Temple's inequality by Wick ordering in two dimensions

(a) A particle in two dimensions has H = −∇² + V with V = x⁴ + x²y²/5 + y⁴/10 (ħ²/2m = 1). E₀ is its lowest energy. Enclose E₀ from the mean and variance of H in a Gaussian.
(b) As in (a), with V = x⁴ + x²y²/5 + y⁴/10 + 4y².

Bounds are rounded outwards (lower ones down, upper ones up), and energy variances are rounded up. Gaps and percentages come from the rounded numbers as printed.

(a) The ground state is unchanged by every reversal of coordinates that keeps V; let E₁ be the next such level. With V₀ = x² + 4y²/9,
  V − V₀ = (x² + y²/10 − 1/2)² + (9/100)(y² − 155/81)² − 845/1458
V₀'s first such excited state is the one that grows as y² times its Gaussian, at 1 + 2/3 + 4/3 + 4/3 = 13/3, so E₁ ≥ 13/3 − 845/1458 > 37/10 = ρ. If E₁ ≥ ρ, then (H − E₀)(H − ρ) ≥ 0, so a state of mean energy η < ρ and variance σ² gives Temple's bounds η − σ²/(ρ − η) ≤ E₀ ≤ η.

If a Gaussian φ² gives x the variance α, the Wick powers :x²: = x² − α, :x³: = x³ − 3αx and :x⁴: = x⁴ − 6αx² + 3α² are orthogonal, with ⟨(:xⁿ:)²⟩ = n!αⁿ. Mixed powers are their products. In them, the constant term of Hφ/φ is η and the rest gives σ².

Take φ = e^(−x² − y²/2), with variances (1/4, 1/2). Then
  Hφ/φ = x⁴ + x²y²/5 + y⁴/10 − 4x² − y² + 3
    = :x⁴: + (1/5):x²y²: + (1/10):y⁴: − (12/5):x²: − (13/20):y²: + 143/80
  σ² = (3/32) + (1/5)²(1/16) + (1/10)²(3/2) + (12/5)²(1/8) + (13/20)²(1/2) ≤ 1.05
with 69% of that from :x²:. So η = 143/80 and E₀ ≥ 143/80 − 1.05/(37/10 − 143/80) = 5053/4080 > 1.238.

Take φ = e^(−3x²/4 − 3y²/8), with variances (1/3, 2/3). Then
  Hφ/φ = x⁴ + x²y²/5 + y⁴/10 − 9x²/4 − 9y²/16 + 9/4
    = :x⁴: + (1/5):x²y²: + (1/10):y⁴: − (7/60):x²: − (23/240):y²: + 589/360
  σ² = (8/27) + (1/5)²(16/81) + (1/10)²(128/27) + (7/60)²(2/9) + (23/240)²(8/9) ≤ 0.363
with 82% of that from :x⁴:. So η = 589/360 and E₀ ≥ 589/360 − 0.363/(37/10 − 589/360) > 1.460.

So 1.460 ≤ E₀ ≤ 1.637, a gap of 11% of the zero-point energy. Numerically (uncertified) E₀ ≈ 1.6058. On the same scale the lower bounds 1.238 and 1.460 miss it by 23% and 9.1%, and the upper bounds 1.788 and 1.637 by 11% and 1.9%.

(b) With V₀ = 4x² + 4y²,
  V − V₀ = (x² + y²/10 − 2)² + (9/100)(y² − 5/9)² + y²/2 − 145/36
V₀'s first such excited state is the one that grows as x² times its Gaussian, at 2 + 2 + 4 + 4 = 12, so E₁ ≥ 12 − 145/36 > 79/10 = ρ.

Take φ = e^(−x² − y²), with variances (1/4, 1/4). Then
  Hφ/φ = x⁴ + x²y²/5 + y⁴/10 − 4x² + 4
    = :x⁴: + (1/5):x²y²: + (1/10):y⁴: − (49/20):x²: + (1/5):y²: + 103/32
  σ² = (3/32) + (1/5)²(1/64) + (1/10)²(3/32) + (49/20)²(1/8) + (1/5)²(1/8) ≤ 0.851
with 88% of that from :x²:. So η = 103/32 and E₀ ≥ 103/32 − 0.851/(79/10 − 103/32) > 3.036.

Take φ = e^(−3x²/4 − y²), with variances (1/3, 1/4). Then
  Hφ/φ = x⁴ + x²y²/5 + y⁴/10 − 9x²/4 + 7/2
    = :x⁴: + (1/5):x²y²: + (1/10):y⁴: − (1/5):x²: + (13/60):y²: + 499/160
  σ² = (8/27) + (1/5)²(1/36) + (1/10)²(3/32) + (1/5)²(2/9) + (13/60)²(1/8) ≤ 0.314
with 94% of that from :x⁴:. So η = 499/160 and E₀ ≥ 499/160 − 0.314/(79/10 − 499/160) > 3.053.

So 3.053 ≤ E₀ ≤ 3.119, a gap of 2.1% of the zero-point energy. Numerically (uncertified) E₀ ≈ 3.0963. On the same scale the lower bounds 3.036 and 3.053 miss it by 1.9% and 1.4%, and the upper bounds 3.219 and 3.119 by 4.0% and 0.73%.